Klein–Gordon levels of a spinless particle in an inverse power, from both sides

In the continuum in three dimensions (ħ = c = 1, unit mass), (E − V)²ψ = (1 − ∇²)ψ with V = −0.4/r^(3/4). Bound the lowest positive E for ℓ = 0, ℓ = 1 and ℓ = 2. Errors are relative to the binding energy 1 − E.

Bounds are rounded outwards (lower ones down, upper ones up). Errors come from the printed numbers.

In each sector, and for any φ(r), completing a square gives 1 − ∇² ≥ M = 1 + φ′ + (2ℓ + 2)φ/r − φ². A solution needs (E − V)² ≥ M somewhere, and V ≤ 0, so E ≥ inf L with L = V + √M. From above, a trial energy E < 1 is at or above the level once ⟨(E − V)²⟩ ≥ 1 + ⟨p²⟩ in some state, so any reduced radial function u gives E ≤ ⟨V⟩ + √(1 + ⟨p²⟩ − ⟨V²⟩ + ⟨V⟩²). From a simple start, and with coefficients from convex optimization, each step adds the term that does best and can be rounded and proved in interval arithmetic, with near ties going to the shorter formula. A few of the others, picked by rank, are compared with it, using unrounded and uncertified optima. The tables give L at a few radii, the lower bound's error, and the time to round and prove it. Errors are measured from the middle of a validated node count's interval.

Take ℓ = 0.
1. With φ = 0.013/r + 0.4, M = 0.012831/r² + 0.7896/r + 0.84 and L ≥ 0.8747, tightest at r ≈ 2.2.
2. Adding 1/(5 + r) removes 91% of the error. That gain would be 98% as large with r/√(25 + r²) and 65% with e^(−0.1r). With φ = 0.0166/r + 0.4616 − 0.468/(5 + r), M = 0.01632444/r² + 0.90787488/r + 0.78692544 − 0.9204624/(r(5 + r)) + 0.4320576/(5 + r) + 0.248976/(5 + r)² and L ≥ 0.8784, tightest at r ≈ 1.9 and 11.
3. Adding e^(−r) removes 84% of the error. That gain would be 93% as large with r/√(4 + r²) and 63% with 1/√r. With φ = 0.0196/r + 0.4603 − 0.4662/(5 + r) − 0.0125e^(−r), M = 0.01921584/r² + 0.90255624/r + 0.78812391 − 0.91412496/(r(5 + r)) + 0.42918372/(5 + r) + 0.24885756/(5 + r)² − 0.02451e^(−r)/r + 0.0240075e^(−r) − 0.011655e^(−r)/(5 + r) − 0.00015625e^(−2r) and L ≥ 0.87869, tightest at r ≈ 0.21, 1.2 and 7.5.
4. Adding r/(0.01 + r²) removes 56% of the error. That gain would be 60% as large with 1/(0.1 + r) and under 1% with e^(−0.1r). With φ = 0.0157/r + 0.46014 − 0.46424/(5 + r) − 0.0122e^(−r) + 0.00315r/(0.01 + r²), φ′ + 2φ/r = 0.0157/r² + 0.92028/r − 0.46424(10 + r)/(r(5 + r)²) + 0.0122(r − 2)e^(−r)/r + 0.315(3 + 100r²)/(1 + 100r²)² and L ≥ 0.878721, tightest at r ≈ 1.1 and 3.5.
A node count gives 0.8787457 < E < 0.8787458.
step | L(0.4) | L(1.5) | L(3.1) | L(5.5) | L(10) | error | time
1 | 0.9060 | 0.8763 | 0.8757 | 0.8806 | 0.8876 | 3.3% | 50 ms
2 | 0.88433 | 0.87851 | 0.87853 | 0.87858 | 0.87842 | 0.29% | 0.2 s
3 | 0.878922 | 0.878696 | 0.878693 | 0.878695 | 0.878709 | 0.046% | 0.3 s
4 | 0.878829 | 0.878729 | 0.878722 | 0.878724 | 0.878745 | 0.020% | 0.4 s
u = r e^(−0.41r) has ⟨p²⟩ = 0.1681, ⟨V⟩ ≈ −0.1952637 and ⟨V²⟩ = 0.00328√82 √π ≈ 0.0526448, so the root is about 1.0740499 and E ≤ 0.878787 (0.034%). The Schrödinger level, near 0.88725 with its rest mass, is too high by about 7.0%.

Take ℓ = 1.
1. With φ = 0.003/r + 0.26, M = 0.008991/r² + 1.03844/r + 0.9324 and L ≥ 0.9466, tightest at r ≈ 8.0.
2. Adding 1/√r removes 98% of the error. That gain would be 99% as large with r/(5 + r). With φ = 0.15/r + 0.318 − 0.2336/√r, M = 0.4275/r² − 0.74752/r^(3/2) + 1.12203104/r + 0.1485696/√r + 0.898876 and L ≥ 0.948033, tightest at r ≈ 11.
3. Adding r/√(400 + r²) removes 83% of the error. That gain would be 95% as large with 1/(20 + r). With φ = 0.09/r + 0.2978 − 0.16938/√r + 0.0129r/√(400 + r²), φ′ + 4φ/r = 0.27/r² + 1.1912/r − 0.59283/r^(3/2) + 0.0516(500 + r²)/(400 + r²)^(3/2) and L ≥ 0.9480614, tightest at r ≈ 6.9 and 15.
A node count gives 0.94806741 < E < 0.94806742.
step | L(2) | L(5.4) | L(8.9) | L(14) | L(20) | error | time
1 | 0.9679 | 0.9477 | 0.9467 | 0.9480 | 0.9498 | 2.8% | 40 ms
2 | 0.948553 | 0.948064 | 0.948038 | 0.948047 | 0.948114 | 0.066% | 0.1 s
3 | 0.9480713 | 0.9480643 | 0.9480629 | 0.9480617 | 0.9480744 | 0.012% | 0.3 s
u = r² e^(−0.26r) has ⟨p²⟩ = 0.0676, ⟨V⟩ ≈ −0.0845567 and ⟨V²⟩ = 0.0013√13 √π ≈ 0.0083079, so the root is about 1.0326868 and E ≤ 0.948131 (0.12%). u = r^2.13 e^(−0.272r) has ⟨p²⟩ ≈ 0.06531322, ⟨V⟩ ≈ −0.08355554 and ⟨V²⟩ ≈ 0.00803362, so the root is about 1.03163033 and E ≤ 0.9480748 (0.014%).

Take ℓ = 2.
1. With φ = 0.002/r + 0.2, M = 0.009996/r² + 1.1992/r + 0.96 and L ≥ 0.96731, tightest at r ≈ 15.
2. Adding 1/(10 + r) removes 98% of the error. That gain would be 101% as large with 1/√r (which couldn't be rounded and proved). With φ = 0.008/r + 0.231 − 0.856/(10 + r), M = 0.039936/r² + 1.382304/r + 0.946639 − 5.122304/(r(10 + r)) + 0.395472/(10 + r) + 0.123264/(10 + r)² and L ≥ 0.967969, tightest at r ≈ 8.4 and 19.
3. Adding r e^(−0.2r) removes 85% of the error. That gain would be 82% as large with e^(−0.1r). With φ = 0.014/r + 0.2344 − 0.9809/(10 + r) + 0.00161r e^(−0.2r), φ′ + 6φ/r = 0.07/r² + 1.4064/r − 4.9045(12 + r)/(r(10 + r)²) + 0.000322(35 − r)e^(−0.2r) and L ≥ 0.9679807, tightest at r ≈ 6.9, 15 and 26.
A node count gives 0.96798284 < E < 0.96798285.
step | L(6) | L(11) | L(17) | L(24) | L(30) | error | time
1 | 0.97276 | 0.96775 | 0.96740 | 0.96809 | 0.96879 | 2.1% | 40 ms
2 | 0.968029 | 0.967976 | 0.967971 | 0.967981 | 0.968023 | 0.043% | 0.1 s
3 | 0.9679849 | 0.9679825 | 0.9679811 | 0.9679810 | 0.9679827 | 0.0067% | 0.3 s
u = r³ e^(−0.2r) has ⟨p²⟩ = 1/25 = 0.04, ⟨V⟩ ≈ −0.0516556 and ⟨V²⟩ = 21√10 √π/40000 ≈ 0.0029426, so the root is about 1.0196694 and E ≤ 0.968014 (0.097%). u = r^3.26 e^(−0.216r) has ⟨p²⟩ ≈ 0.03956447, ⟨V⟩ ≈ −0.05148343 and ⟨V²⟩ ≈ 0.00289939, so the root is about 1.01946830 and E ≤ 0.9679849 (0.0064%).

Without the node counts, the best bounds above put the steps from one of these levels to the next between 0.069274 and 0.069354, and between 0.019905 and 0.019924.